Replacing the long-range repulsion in an 11-dot piece of the triangular lattice by a short-range lower bound

The dots, with one orbital each, lie on a triangular grid:

     1
   2   3   4
 5       6   7   8
   9  10      11

The 15 nearest-neighbour bonds are 1–2–3–4, 6–7–8, 9–10, 1–3, 2–5, 3–6, 4–6, 4–7, 5–9, 6–10, 7–11 and 8–11. The Hamiltonian is H = −t Σ hᵢⱼ + U Σ nᵢ↑nᵢ↓ + Σ Vᵢⱼnᵢnⱼ, where hᵢⱼ = Σσ (c†ᵢσ cⱼσ + h.c.) hops along a bond. Here t = 1 and U = 4, so energies are in units of t. The last sum has each pair of dots once. At r spacings apart, Vᵢⱼ is 1/r rounded to 0.01.

E₀ is the lowest energy of this finite extended Hubbard model with four electrons. How much of the repulsion can a short-range model keep, while staying below it as an operator?

Bounds are rounded outwards (lower ones down, upper ones up), and the uniform repulsion W is rounded down. Errors come from the printed numbers.

Up to one-body terms the repulsion is ½Σᵢⱼ Vᵢⱼnᵢnⱼ, with Vᵢᵢ = U. Some of its rows are:
dot 1: 4.00, 1.00, 1.00, 0.58, 0.50, 0.50, 0.38, 0.29, 0.38, 0.38, 0.28
dot 2: 1.00, 4.00, 1.00, 0.50, 1.00, 0.58, 0.38, 0.28, 0.58, 0.50, 0.29
dot 3: 1.00, 1.00, 4.00, 1.00, 0.58, 1.00, 0.58, 0.38, 0.50, 0.58, 0.38
dot 4: 0.58, 0.50, 1.00, 4.00, 0.38, 1.00, 1.00, 0.58, 0.38, 0.50, 0.50
dot 5: 0.50, 1.00, 0.58, 0.38, 4.00, 0.50, 0.33, 0.25, 1.00, 0.58, 0.28
dot 6: 0.50, 0.58, 1.00, 1.00, 0.50, 4.00, 1.00, 0.50, 0.58, 1.00, 0.58

Put xᵢ = nᵢ − ρᵢ, with ρ = (0.3, 0.42, 0.39, 0.34, 0.37, 0.37, 0.53, 0.41, 0.32, 0.15, 0.4) rounded from the density of H's numerical ground state and adjusted so that Σxᵢ = 0; all eigenvalues below are on such neutral vectors. If V − W is positive semidefinite on them, dropping ½x·(V − W)x can only lower the energy. This is Onsager's argument, and it leaves the repulsion W and a one-body potential. The simpler model's ground state, tried in the full H, also gives an upper bound. A uniform on-site W can be as large as V's least eigenvalue, 2.608, whose charge pattern is (0.05, 0.28, −0.48, 0.19, −0.24, 0.49, −0.43, 0.10, 0.24, −0.31, 0.11). With W = 2.6, the dropped term's mean in H's numerical ground state is spread over V's eigenvectors as follows.

eigenvalue v | ⟨x²⟩ along it | ½(v − 2.6)⟨x²⟩
2.608 | 0.3565 | 0.001
2.742 | 0.3643 | 0.026
2.774 | 0.3051 | 0.027
2.917 | 0.3682 | 0.058
2.965 | 0.3525 | 0.064
3.094 | 0.3285 | 0.081
3.340 | 0.2445 | 0.090
3.987 | 0.2034 | 0.141
4.402 | 0.1610 | 0.145
5.209 | 0.0974 | 0.127

A small semidefinite program then chooses, for each of three ranges, a W that is positive semidefinite on neutral vectors and makes that mean nearly least, and V − W ⪰ 0 is checked exactly after rounding. The longest-ranged W is not shown. The table has each entry where some W isn't 0.

dot or pair | V | W on-site | W up to one bond
1 | 4.00 | 3.11 | 3.47
2 | 4.00 | 2.52 | 3.32
3 | 4.00 | 2.53 | 3.27
4 | 4.00 | 2.83 | 3.02
5 | 4.00 | 2.63 | 3.23
6 | 4.00 | 2.61 | 3.12
7 | 4.00 | 2.55 | 3.33
8 | 4.00 | 3.03 | 3.65
9 | 4.00 | 2.79 | 3.36
10 | 4.00 | 2.47 | 3.22
11 | 4.00 | 2.87 | 3.59
1–2 | 1.00 | 0 | 0.48
1–3 | 1.00 | 0 | 0.46
2–3 | 1.00 | 0 | 0.40
2–5 | 1.00 | 0 | 0.35
3–4 | 1.00 | 0 | 0.31
3–6 | 1.00 | 0 | 0.32
4–6 | 1.00 | 0 | 0.24
4–7 | 1.00 | 0 | 0.26
5–9 | 1.00 | 0 | 0.37
6–7 | 1.00 | 0 | 0.28
6–10 | 1.00 | 0 | 0.29
7–8 | 1.00 | 0 | 0.56
7–11 | 1.00 | 0 | 0.54
8–11 | 1.00 | 0 | 0.70
9–10 | 1.00 | 0 | 0.39

Each interacting model's energy is certified by Cholesky factorization in every spin sector, in about 0.9 s. The best determinant found, which breaks spin symmetry with |n↑ − n↓| up to 0.41, gives −5.689, which is 0.354 above the last row's upper bound. Errors are measured from that bound, as shares of this correlation energy.

W | largest eigenvalue of V − W | dropped term's mean in H's state | Σ⟨nᵢ↑nᵢ↓⟩ in the simpler model | E₀ ≥ | E₀ ≤ | lower bound's error
none (Hartree) | 5.21 | 4.377 | 0.38 | −10.760 | −5.497 | 1332%
uniform on-site | 2.61 | 0.760 | 0.19 | −6.842 | −5.999 | 226%
on-site | 2.47 | 0.593 | 0.19 | −6.672 | −6.002 | 178%
up to one bond | 0.95 | 0.164 | 0.17 | −6.211 | −6.039 | 47%
up to two bonds | 0.36 | 0.058 | 0.16 | −6.102 | −6.042 | 17%
all of V | 0.00 | 0.000 | 0.16 | −6.044 | −6.043 | –

Cutting V off in the fluctuations x, while keeping the one-body potential, isn't safe. Taking U alone or U and the bonds' Vᵢⱼ as W leaves least eigenvalues of −1.39 and −1.47 in V − W, and gives energies of about −4.889 and −5.872, both above E₀.